24 strictly correlated electrons in a dome-shaped dot with a super-Gaussian core

In the continuous plane, 24 electrons have a density ρ that is the sum of a part ∝ exp(−r³), holding 0.5, and a part ∝ (1 − r²/100) for r < 10, holding 23.5. Pairs at distance d repel with w = 1/d − 1/√(d² + 4). V is the least mean repulsion of any plan, a joint distribution of the 24 positions with density ρ.

Bounds on V are rounded outwards (lower ones down, upper ones up), and percentages come from the printed numbers unless stated otherwise.

A first bound uses only ∫r²ρ ≈ 0.5·0.65945 + 23.5·(100/3) ≈ 783.66. As Σ_{i<j} d² = 24Σ|r_i|² − |Σr_i|², the mean d² of the 276 pairs is at most (2/23)·783.66 ≈ 68.144, and since w is falling and convex in d², V is at least 276 times w at that d²: V ≥ 0.94.

Upper bounds. The mean number N(r) within r is 1, 2, … at r = 1.11, 1.80, 2.34, 2.78, 3.18, 3.53, 3.87, 4.18, 4.48, 4.78, 5.06, 5.34, 5.62, 5.90, 6.17, 6.45, 6.74, 7.03, 7.34, 7.66, 8.02, 8.42, 8.91. Cut ρ into 2400 thin annuli of equal weight, deal them into 100 equally likely configurations, optimize each one's angles and rotate it at random. Placing electrons at N(r) = t, 1 + t, 2 + t, … for 0 < t < 1 gives V ≤ 3.9821, the zigzag t, 2 − t, 2 + t, 4 − t, 4 + t, … gives 3.9505, and annealing the deal gives 3.9196 (25 s).

Lower bounds. Suppose w ≥ g = u(r) + u(r′) + Σ_{l≤L} K_l(r, r′) cos lθ at all radii and mutual angles θ, where each kernel K_l is positive semidefinite. Summed over all pairs and self-pairs, its term is a sum of squared multipole moments, which average at least those of ρ (zero for l > 0). So V ≥ 23∫ρu + ½∬ρρK₀ − ½Σ∫ρK_l(r, r). A semidefinite program finds g in 22 radial splines, and interval arithmetic checks it everywhere, lowering it slightly where needed. Gaps to the best plan are relative to its repulsion:
L | unknowns | V ≥ | gap | time | g at r = r′ = 5.3
0 | 253 | 1.1117 | 72% | 4 s | 0.00164
1 | 506 | 2.0597 | 47% | 6 s | 0.00450 + 0.00590 cos θ
2 | 759 | 2.7337 | 30% | 6 s | 0.00849 + 0.01350 cos θ + 0.00664 cos 2θ
3 | 1012 | 3.1993 | 18% | 9 s | 0.01303 + 0.02144 cos θ + 0.01335 cos 2θ + 0.00594 cos 3θ
4 | 1265 | 3.5004 | 11% | 11 s | 0.01765 + 0.02945 cos θ + 0.02039 cos 2θ + 0.01172 cos 3θ + 0.00477 cos 4θ
6 | 1771 | 3.8009 | 3.0% | 15 s | 0.02551 + 0.04315 cos θ + 0.03198 cos 2θ + 0.02133 cos 3θ + 0.01280 cos 4θ + 0.00666 cos 5θ + 0.00250 cos 6θ
8 | 2277 | 3.8853 | 0.88% | 21 s | 0.03004 + 0.05098 cos θ + 0.03879 cos 2θ + 0.02723 cos 3θ + 0.01779 cos 4θ + 0.01063 cos 5θ + 0.00564 cos 6θ + 0.00256 cos 7θ + 0.00077 cos 8θ
12 | 3289 | 3.8996 | 0.51% | 47 s | 0.03139 + 0.05337 cos θ + 0.04091 cos 2θ + 0.02919 cos 3θ + 0.01948 cos 4θ + 0.01208 cos 5θ + 0.00686 cos 6θ + 0.00348 cos 7θ + 0.00149 cos 8θ + 0.00051 cos 9θ + 0.00012 cos 10θ + 0.00002 cos 11θ + 0.00001 cos 12θ

So 3.8996 ≤ V ≤ 3.9196. What follows is uncertified. In the best plan, multipole fluctuations account for 2% of the unrounded gap (l = 0), 5% (l = 1), 5% (l = 2), 3% (l = 3), 4% (l = 4), 3% (l = 5) and 3% (l = 6). The rest is any other l, w − g on the plan's pairs, and discretization.

The bound's derivative approximates the Kantorovich potential v = δV/δρ; a trap −v would balance the repulsion. The last three columns are averages over the best plan, for an electron at r and for the count within r:
r | N(r) | ρ | v − v(9.5) | outward force | distance to nearest neighbour | count's variance
0.45 | 0.20 | 0.31 | 0.792 | 0.070 | 2.2 | 0.2
0.81 | 0.60 | 0.25 | 0.760 | 0.11 | 2.1 | 0.2
2.4 | 3.13 | 0.14 | 0.573 | 0.11 | 2.4 | 0.1
3.4 | 5.62 | 0.13 | 0.483 | 0.086 | 2.7 | 0.3
4.2 | 8.06 | 0.12 | 0.415 | 0.086 | 2.8 | 1.0
5 | 10.78 | 0.11 | 0.344 | 0.093 | 2.9 | 1.1
5.7 | 13.29 | 0.10 | 0.277 | 0.097 | 3.1 | 1.3
6.4 | 15.81 | 0.088 | 0.209 | 0.096 | 3.2 | 0.6
7.1 | 18.22 | 0.074 | 0.145 | 0.085 | 3.3 | 1.0
8 | 20.95 | 0.054 | 0.0772 | 0.065 | 3.6 | 0.2
9.2 | 23.45 | 0.023 | 0.0123 | 0.044 | 4.1 | 0.4
9.5 | 23.78 | 0.015 | 0 | 0.039 | 4.1 | 0.2

How closely the rounded series for g follow w at r = r′ = 5.3 (rounded and not yet lowered, they can slightly exceed it):
θ | w | L = 1 | L = 2 | L = 4 | L = 12
15° | 0.31157 | 0.01020 | 0.02728 | 0.07443 | 0.14974
30° | 0.06996 | 0.00961 | 0.02350 | 0.05096 | 0.06733
45° | 0.02541 | 0.00867 | 0.01804 | 0.02542 | 0.02475
60° | 0.01215 | 0.00745 | 0.01192 | 0.00808 | 0.01204
75° | 0.00695 | 0.00603 | 0.00623 | 0.00171 | 0.00688
90° | 0.00451 | 0.00450 | 0.00185 | 0.00203 | 0.00448
105° | 0.00323 | 0.00297 | −0.00075 | 0.00304 | 0.00321
120° | 0.00250 | 0.00155 | −0.00158 | 0.00207 | 0.00249
150° | 0.00181 | −0.00061 | 0.00012 | −0.00004 | 0.00181
180° | 0.00164 | −0.00140 | 0.00163 | 0.00164 | 0.00161

Each program's dual is a relaxed pair distribution. In any plan 24 + 2⟨Σ_{i<j} cos lθ⟩ is a mean square, but these distributions need to keep it nonnegative only for l ≤ L:
l | L = 1 | L = 2 | L = 4 | L = 12 | plan
1 | 0.1 | 0.6 | 0.1 | 0.4 | 0.4
2 | −519 | 0.6 | 1.2 | 0.3 | 0.5
3 | 90 | −501 | 2.9 | 1.1 | 2.3
4 | 550 | 105 | 0.8 | 8 | 4
5 | −83 | 66 | −430 | 2.8 | 5
6 | −473 | 507 | 135 | 2.2 | 4